A trapped particle with a non-parabolic dispersion

(a) A particle in three dimensions has the energy K + r², with ħ = 1 and K = p⁶/4 + p²/2, where p is the size of its momentum. Enclose its lowest level with angular momentum ℓ = 2, written E₀.
(b) As in (a), with K = p⁶/2 + p²/2.
(c) As in (a), with K = p⁶ + p²/2.

Bounds are rounded outwards (lower ones down, upper ones up). Gaps and percentages come from the rounded numbers as printed.

(a) In momentum space the trap acts as the kinetic energy and K as the potential. Renaming p as r gives H = −∇² + V. Here V = r⁶/4 + r²/2. Writing ψ = r²Yf(r), with Y a spherical harmonic, makes f a radial function in 7 dimensions, with ∇²f = f″ + 6f′/r and weight r⁶.

For real W(r), integrating ‖f′ + Wf‖² by parts gives H = A†A + U, with A = d/dr + W and U = V + div W − W², where div W = W′ + 6W/r (it is enough to treat f that vanish near r = 0). As A†A ≥ 0, E₀ ≥ inf U, and a number lies under U if the difference can be written with no negative term.

With W = ar, U = r⁶/4 + (1/2 − a²)r² + 7a, and inf U is largest near a = 1.81. For W = 2r,
  div W = 14 and W² = 4r²
  U = r⁶/4 − 7r²/2 + 14
  U − 143/16 = r⁶/4 − 7r²/2 + 81/16 = (1/4)r²(r² − 2)² + (r² − 9/4)² ≥ 0
so E₀ ≥ 143/16 > 8.93.

Upper bound. The mean energy of any trial state is at least E₀. The state f = e^(−ar²/2) has ⟨rⁿ⁺²⟩/⟨rⁿ⟩ = (n + 7)/(2a), and kinetic energy 7a/2. So ⟨H⟩ = 7a/2 + 693/(32a³) + 7/(4a), which has a minimum near a = 2.14, and a = 2 gives E₀ ≤ 7 + 693/256 + 7/8 = 2709/256 < 10.59.

A more flexible state does better. Take f = (1 + 2r²)φ with φ = e^(−3r²/2), so that f′/φ = r − 6r³. Averaging over the normalized φ², ⟨rⁿ⁺²⟩/⟨rⁿ⟩ = (n + 7)/6, so ⟨r²⟩ = 7/6, ⟨r⁴⟩ = 7/4, ⟨r⁶⟩ = 77/24, ⟨r⁸⟩ = 1001/144 and ⟨r¹⁰⟩ = 5005/288. Then
  norm = ⟨4r⁴ + 4r² + 1⟩ = 7 + 14/3 + 1 = 38/3
  kinetic = ⟨36r⁶ − 12r⁴ + r²⟩ = 231/2 − 21 + 7/6 = 287/3
  potential = ⟨r¹⁰ + r⁸ + 9r⁶/4 + 2r⁴ + r²/2⟩ = 5005/288 + 1001/144 + 231/32 + 7/2 + 7/12 = 5131/144
and E₀ ≤ (287/3 + 5131/144)/(38/3) = 18907/1824 < 10.37.

So 8.93 ≤ E₀ ≤ 10.37, a gap of 14% of the height above the bottom of the well. Numerically (uncertified) E₀ ≈ 10.313. On the same scale the lower bound misses it by 13%, and the upper bounds 10.59 and 10.37 by 2.7% and 0.55%.

(b) Here V = r⁶/2 + r²/2.

With W = ar, U = r⁶/2 + (1/2 − a²)r² + 7a, and inf U is largest near a = 2.13. For W = 2r,
  div W = 14 and W² = 4r²
  U = r⁶/2 − 7r²/2 + 14
  U − 52/5 = r⁶/2 − 7r²/2 + 18/5 = (r² − 3/2)²(r²/2 + 67/48) + (5/48)(r² − 21/10)² ≥ 0
so E₀ ≥ 52/5 = 10.4.

Upper bound. The state f = e^(−ar²/2) has ⟨rⁿ⁺²⟩/⟨rⁿ⟩ = (n + 7)/(2a), and kinetic energy 7a/2. So ⟨H⟩ = 7a/2 + 693/(16a³) + 7/(4a), which has a minimum near a = 2.52, and a = 5/2 gives E₀ ≤ 35/4 + 693/250 + 7/10 = 6111/500 < 12.23.

A more flexible state does better. Take f = (1 + 2r²)φ with φ = e^(−7r²/4), so that f′/φ = r/2 − 7r³. Averaging over the normalized φ², ⟨rⁿ⁺²⟩/⟨rⁿ⟩ = (n + 7)/7, so ⟨r²⟩ = 1, ⟨r⁴⟩ = 9/7, ⟨r⁶⟩ = 99/49, ⟨r⁸⟩ = 1287/343 and ⟨r¹⁰⟩ = 19305/2401. Then
  norm = ⟨4r⁴ + 4r² + 1⟩ = 36/7 + 4 + 1 = 71/7
  kinetic = ⟨49r⁶ − 7r⁴ + r²/4⟩ = 99 − 9 + 1/4 = 361/4
  potential = ⟨2r¹⁰ + 2r⁸ + 5r⁶/2 + 2r⁴ + r²/2⟩ = 38610/2401 + 2574/343 + 495/98 + 18/7 + 1/2 = 76130/2401
and E₀ ≤ (361/4 + 76130/2401)/(71/7) < 12.03.

So 10.40 ≤ E₀ ≤ 12.03, a gap of 14% of the height above the bottom of the well. Numerically (uncertified) E₀ ≈ 11.965. On the same scale the lower bound misses it by 13%, and the upper bounds 12.23 and 12.03 by 2.2% and 0.54%.

(c) Here V = r⁶ + r²/2.

With W = ar, U = r⁶ + (1/2 − a²)r² + 7a, and inf U is largest near a = 2.51. For W = 5r/2,
  div W = 35/2 and W² = 25r²/4
  U = r⁶ − 23r²/4 + 35/2
  U − 73/6 = r⁶ − 23r²/4 + 16/3 = r²(r² − 3/2)² + 3(r² − 4/3)² ≥ 0
so E₀ ≥ 73/6 > 12.166.

Upper bound. The state f = e^(−ar²/2) has ⟨rⁿ⁺²⟩/⟨rⁿ⟩ = (n + 7)/(2a), and kinetic energy 7a/2. So ⟨H⟩ = 7a/2 + 693/(8a³) + 7/(4a), which has a minimum near a = 2.98, and a = 3 gives E₀ ≤ 21/2 + 77/24 + 7/12 = 343/24 < 14.292.

A more flexible state does better. Take f = (1 + 8r²/3)φ with φ = e^(−2r²), so that f′/φ = 4r/3 − 32r³/3. Averaging over the normalized φ², ⟨rⁿ⁺²⟩/⟨rⁿ⟩ = (n + 7)/8, so ⟨r²⟩ = 7/8, ⟨r⁴⟩ = 63/64, ⟨r⁶⟩ = 693/512, ⟨r⁸⟩ = 9009/4096 and ⟨r¹⁰⟩ = 135135/32768. Then
  norm = ⟨64r⁴/9 + 16r²/3 + 1⟩ = 7 + 14/3 + 1 = 38/3
  kinetic = ⟨1024r⁶/9 − 256r⁴/9 + 16r²/9⟩ = 154 − 28 + 14/9 = 1148/9
  potential = ⟨64r¹⁰/9 + 16r⁸/3 + 41r⁶/9 + 8r⁴/3 + r²/2⟩ = 15015/512 + 3003/256 + 3157/512 + 21/8 + 7/16 = 12873/256
and E₀ ≤ (1148/9 + 12873/256)/(38/3) < 14.041.

So 12.166 ≤ E₀ ≤ 14.041, a gap of 13% of the height above the bottom of the well. Numerically (uncertified) E₀ ≈ 13.9746. On the same scale the lower bound misses it by 13%, and the upper bounds 14.292 and 14.041 by 2.3% and 0.48%.